Building Bazley's bound for ¹A₁, ³B₂ and ¹B₂ in He₃H⁵⁺ (T shape, R = 1.25 bohr)

Two electrons move in the continuum around fixed nuclei: He(2), He(3) and H are each a distance R from He(1), with He(2) and He(3) opposite and H at right angles to them, where R = 1.25. In atomic units Ĥ = h₁ + h₂ + 1/r₁₂, with h = −∇²/2 − 2/r_He(1) − 2/r_He(2) − 2/r_He(3) − 1/r_H. Energies omit the nuclear repulsion, 2/1.25 + 2·4/1.25 + 2·2/1.7678 + 4/2.5 ≈ 11.863. The point group is C2v, with He(1) at (0, 0, −0.18), He(2) at (0, 1.25, −0.18), He(3) at (0, −1.25, −0.18) and H at (0, 0, 1.07). In each of the sectors ¹A₁ (totally symmetric), ³B₂ (transforming like y) and ¹B₂, the levels are E₀ ≤ E₁ ≤ …, with each multiplet counted once. Which configurations carry the lower bound on E₀?

Bounds are rounded outwards (lower ones down, upper ones up). Gaps and percentages come from the printed numbers.

The states of h below −1.77 are counted by the eigenvalues above 1 of its Birman–Schwinger kernel. Expanding that in 1540 Sturmians, with a bound on the rest, shows that eigenvalue number 16 is at most 0.966, so there are only 15: 7×a₁ + 4×b₂ + 3×b₁ + a₂. Gaussian orbitals |i⟩ approximate those, and 5×a₁ + 3×b₁ + 3×b₂ + a₂ more, marked °, allow for correlation. Bounds on their residuals prove h ≥ Σ eᵢ|i⟩⟨i| − 1.77(1 − P), where P projects on all 27. These are the main ones used below, with their radius about the centre of charge, their mean inverse distance from each kind of centre (which shows where they sit) and their e:

orbital | √⟨r²⟩ | ⟨1/r_He(1)⟩ | ⟨1/r_He(2)⟩ | ⟨1/r_H⟩ | e
1a₁ | 0.868 | 1.92 | 0.91 | 0.81 | −6.109
1b₂ | 1.34 | 0.87 | 1.30 | 0.61 | −4.918
2a₁ | 1.42 | 1.15 | 1.23 | 0.65 | −4.070
3a₁ | 1.34 | 0.97 | 0.62 | 1.28 | −3.718
1b₁ | 1.4 | 0.88 | 0.64 | 0.65 | −3.308
4a₁ | 1.9 | 0.75 | 0.58 | 0.58 | −2.691
1a₂ | 1.9 | 0.61 | 0.62 | 0.50 | −2.417
3b₂ | 2.5 | 0.58 | 0.58 | 0.44 | −2.212
9a₁° | 2.0 | 0.97 | 0.78 | 0.68 | −1.303
6b₂° | 2.2 | 0.94 | 0.71 | 0.57 | −1.002

Without repulsion a configuration has its bare energy, the sum of its e. A state with an electron outside P is only known to lie above −6.109 − 1.77 = −7.879, a ceiling on every bound from these orbitals. Bazley's projection restores part of the repulsion: by Cauchy–Schwarz, 1/r₁₂ is at least the operator that is (Q r₁₂ Q)⁻¹ on a set Q of configurations and 0 elsewhere, so that replacement lowers every level. A bound is set either by an eigenvalue of the matrix inside Q or by something left outside. Q starts from the lowest configuration. Each later step adds the lowest one outside if that holds the bound down, and otherwise the one that gains most at that step. The first few give a certificate: with their bare energies D on a diagonal and a rounded matrix M ≥ Q r₁₂ Q, completing squares in D + M⁻¹ − x leaves as many negative ones as there are eigenvalues below x. That is done with the exact M⁻¹ and shown rounded, without terms under 0.0005, and rounding M and x can leave it a little below the table's row for the same configurations. The conclusions use each table's last row, and not these short certificates.

¹A₁ has 12·13/2 (a₁⊗a₁) + 7·8/2 (b₂⊗b₂) + 6·7/2 (b₁⊗b₁) + 2·3/2 (a₂⊗a₂) = 130 configurations. From above, 256 correlated Gaussians give −11.1208, which leaves 1.0972 to recover from bare (1a₁)².

added to Q | its bare energy | bound set by | E₀ ≥ | recovered
(1a₁)² | −6.109 − 6.109 = −12.218 | Q's matrix | −11.309 | 82.8%
1a₁ 2a₁ | −6.109 − 4.070 = −10.179 | Q's matrix | −11.276 | 85.9%
(1b₂)² | −4.918 − 4.918 = −9.836 | Q's matrix | −11.262 | 87.1%
1a₁ 4a₁ | −6.109 − 2.691 = −8.800 | Q's matrix | −11.248 | 88.4%
1a₁ 9a₁° | −6.109 − 1.303 = −7.412 | Q's matrix | −11.240 | 89.1%
(2a₁)² | −4.070 − 4.070 = −8.140 | Q's matrix | −11.232 | 89.9%
1a₁ 3a₁ | −6.109 − 3.718 = −9.827 | Q's matrix | −11.226 | 90.4%
all 130 |  | Q's matrix | −11.169 | 95.6%

For the first three, with x = −11.264:

rows of M | rows of M⁻¹, to four decimals | diagonal of D + M⁻¹ − x
1.101  −0.303  0.253 | 0.9773  0.1706  −0.0962 | 0.0233
−0.303  1.449  −0.509 | 0.1706  0.8028  0.2192 | 1.8878
0.253  −0.509  1.667 | −0.0962  0.2192  0.6814 | 2.1094

The quadratic form is about 2.109(v₃ − 0.046v₁ + 0.104v₂)² + 1.865(v₂ + 0.097v₁)² + 0.0014v₁². Outside Q nothing is below 1a₁ 3a₁ at −9.827, so E₀ ≥ −11.264, against the table's −11.262.

³B₂ has 12·7 (a₁⊗b₂) + 6·2 (b₁⊗a₂) = 96 configurations. From above, 256 correlated Gaussians give −10.3797, which leaves 0.6473 to recover from bare 1a₁ 1b₂.

added to Q | its bare energy | bound set by | E₀ ≥ | recovered
1a₁ 1b₂ | −6.109 − 4.918 = −11.027 | Q's matrix | −10.446 | 89.8%
1b₂ 2a₁ | −4.918 − 4.070 = −8.988 | Q's matrix | −10.419 | 93.9%
1a₁ 3b₂ | −6.109 − 2.212 = −8.321 | Q's matrix | −10.413 | 94.9%
1a₁ 6b₂° | −6.109 − 1.002 = −7.111 | Q's matrix | −10.409 | 95.5%
2a₁ 3b₂ | −4.070 − 2.212 = −6.282 | Q's matrix | −10.406 | 95.9%
2a₁ 6b₂° | −4.070 − 1.002 = −5.072 | Q's matrix | −10.402 | 96.6%
1b₂ 3a₁ | −4.918 − 3.718 = −8.636 | Q's matrix | −10.400 | 96.9%
all 96 |  | Q's matrix | −10.389 | 98.6%

For the first three, with x = −10.414:

rows of M | rows of M⁻¹, to four decimals | diagonal of D + M⁻¹ − x
1.720  −0.471  −0.239 | 0.6238  0.1272  0.0549 | 0.0108
−0.471  2.256  0.127 | 0.1272  0.4705  −0.0121 | 1.8965
−0.239  0.127  2.420 | 0.0549  −0.0121  0.4193 | 2.5123

The quadratic form is about 2.512(v₃ + 0.022v₁ − 0.005v₂)² + 1.896(v₂ + 0.067v₁)² + 0.0011v₁². Outside Q nothing is below 1b₂ 3a₁ at −8.636, so E₀ ≥ −10.414, against the table's −10.413.

¹B₂ has 12·7 (a₁⊗b₂) + 6·2 (b₁⊗a₂) = 96 configurations. From above, 256 correlated Gaussians give −10.0515, which leaves 0.9755 to recover from bare 1a₁ 1b₂.

added to Q | its bare energy | bound set by | E₀ ≥ | recovered
1a₁ 1b₂ | −6.109 − 4.918 = −11.027 | Q's matrix | −10.204 | 84.4%
1a₁ 3b₂ | −6.109 − 2.212 = −8.321 | Q's matrix | −10.179 | 86.9%
1a₁ 6b₂° | −6.109 − 1.002 = −7.111 | Q's matrix | −10.155 | 89.4%
1b₂ 2a₁ | −4.918 − 4.070 = −8.988 | Q's matrix | −10.139 | 91.0%
1b₂ 4a₁ | −4.918 − 2.691 = −7.609 | Q's matrix | −10.130 | 92.0%
1b₂ 9a₁° | −4.918 − 1.303 = −6.221 | Q's matrix | −10.124 | 92.6%
1b₁ 1a₂ | −3.308 − 2.417 = −5.725 | Q's matrix | −10.122 | 92.8%
all 96 |  | Q's matrix | −10.092 | 95.8%

For the first three, with x = −10.156:

rows of M | rows of M⁻¹, to four decimals | diagonal of D + M⁻¹ − x
1.215  −0.320  −0.194 | 0.8875  0.1591  0.1413 | 0.0165
−0.320  2.393  −0.684 | 0.1591  0.4919  0.1847 | 2.3269
−0.194  −0.684  1.989 | 0.1413  0.1847  0.5801 | 3.6251

The quadratic form is about 3.625(v₃ + 0.039v₁ + 0.051v₂)² + 2.318(v₂ + 0.066v₁)² + 0.0010v₁². Outside Q nothing is below 1b₂ 2a₁ at −8.988, so E₀ ≥ −10.156, against the table's −10.155.

Taking out of the full Q every configuration with an orbital of one symmetry lowers the bounds by:

orbitals | ¹A₁ | ³B₂ | ¹B₂
a₁ | 1.049 (to bare (1a₁)²) | 0.638 (to bare 1a₁ 1b₂) | 0.935 (to bare 1a₁ 1b₂)
b₂ | 0.035 | 0.638 (to bare 1a₁ 1b₂) | 0.935 (to bare 1a₁ 1b₂)
b₁ | 0.013 | 0.002 | 0.009
a₂ | 0.001 | 0.002 | 0.009

The full bounds took 17 s. In the vector that attains each (uncertified), the slack comes from the projected repulsion and from replacing h by e. Those two parts reach from the unrounded bound up to that vector's own true energy, and so need not add up to the gap to the Gaussians' upper bound. That gap is also given relative to the ionization energy (the ion's ground energy, from a separate trial function, less this level's upper bound: −6.108 + 11.120 = 5.012 for ¹A₁, −6.108 + 10.379 = 4.271 for ³B₂, −6.108 + 10.051 = 3.943 for ¹B₂).

sector | leading weights | true − projected repulsion | ⟨h₁ + h₂⟩ − bare | gap
¹A₁ | (1a₁)² 0.968, 1a₁ 2a₁ 0.017, (1b₂)² 0.0073 | 1.0255 − 0.9705 = 0.0550 | 0.0023 | 0.0482 (0.96%)
³B₂ | 1a₁ 1b₂ 0.991, 1b₂ 2a₁ 0.0066, 1a₁ 3b₂ 0.00094 | 0.6246 − 0.6186 = 0.0060 | 0.0029 | 0.0093 (0.22%)
¹B₂ | 1a₁ 1b₂ 0.980, 1b₂ 2a₁ 0.0096, 1a₁ 3b₂ 0.0058 | 0.9269 − 0.8845 = 0.0424 | 0.0041 | 0.0405 (1.0%)